Extinction rate of a population with splitting and death by crowding

Each site of an infinite chain is empty (0) or holds a particle (1). Strings of adjacent sites change as follows:
1 → 0 at rate 1
010 → 101 at rate 1
111 → 101 at rate 2
Bound the gap α above the empty state: the supremum of the rates at which the mean particle number decays exponentially from every finite start.

Bounds are rounded outwards (lower ones down, upper ones up). The percentage width comes from the printed bounds.

Let [w] count the occurrences of a pattern w, with * for any site, and let a prime denote the expected rate of change. Empty sites can be eliminated, as in [10] = [1] − [11]. Then
[1]′ = −2[11] − [111]
[11]′ = −2[11] + 2[1*1] − 6[111] − [1*11] − [11*1] + 2[1111]
[1*1]′ = [1] − 2[11] − 4[1*1] + 3[111] + 2[1**1] − 6[1111] − [1**11] + [1*111] − [11**1] + [111*1]
[111]′ = −5[111] + [1*11] + [11*1] − 6[1111] − 2[11*11] + 2[11111]

Lower bounds. These equations need not close. It is enough to find a combination F, at least a multiple of the particle number, with F′ ≤ −γF in every finite configuration; then α ≥ γ.
- F = [1] has F′ = −2[11] − [111]. On the configurations 1, 11, 101, 111, 1001, 1011, 1101, 1111, −F′/F is 0, 1.00, 0, 1.67, 0, 0.67, 0.67, 2.00. In general −F′ = 2[11] + [111] ≥ 0, which does not show decay.
- F = 20[1] − 11[11] − 6[1*1] + 5[111] = 8[1] + 6[01] + 6[001] + [011] has F′ = −6[1] − 6[11] + 2[1*1] + 3[111] − 12[1**1] + 16[1*11] + 16[11*1] − 16[1111] + 6[1**11] − 6[1*111] + 6[11**1] − 10[11*11] − 6[111*1] + 10[11111]. On the configurations 1, 11, 101, 111, 1001, 1011, 1101, 1111, −F′/F is 0.30, 0.62, 0.29, 0.68, 0.60, 0.42, 0.42, 0.62. In general −F′ − 0.26F = 0.01[1] + 0.79[001] + 0.91[111] + 0.35[0101] + 4[0111] + 6[1001] + 3.65[1100] + 6[00011] + 6[01001] + 2[01011] ≥ 0, so α ≥ 0.26.

Upper bounds. Ending the process once its particles span more than 3 sites only speeds the decay. The shapes 1, 11, 101, 111 then have the generator G = [[−2,0,1,0], [2,−2,0,0], [2,0,−4,0], [0,2,3,−5]]. The vector f = (15, 40, 11, 30) has −Gf = (19, 50, 14, 37) ≤ 1.28f, so α ≤ 1.28. Widths 2, 4, 6, 9, 12 with f optimized give 2.00, 0.738, 0.500, 0.420, 0.4004 (the last in 3 s).

An F with F′ ≥ −γF likewise gives α ≤ γ. Linear programs over the patterns up to each length, verified in integers, give:
length | α ≥ | α ≤ | seconds
1 | none | 3.00 | 0.1
2 | none | 0.838 | 0.2
3 | 0.290 | 0.618 | 0.2
4 | 0.346 | 0.508 | 0.2
5 | 0.381 | 0.459 | 0.3
6 | 0.390 | 0.431 | 0.6
8 | 0.3929 | 0.407 | 12

So 0.3929 ≤ α ≤ 0.4004, a width of 1.9% of the upper bound. Of the lengths tried, 3 is the first to prove exponential extinction.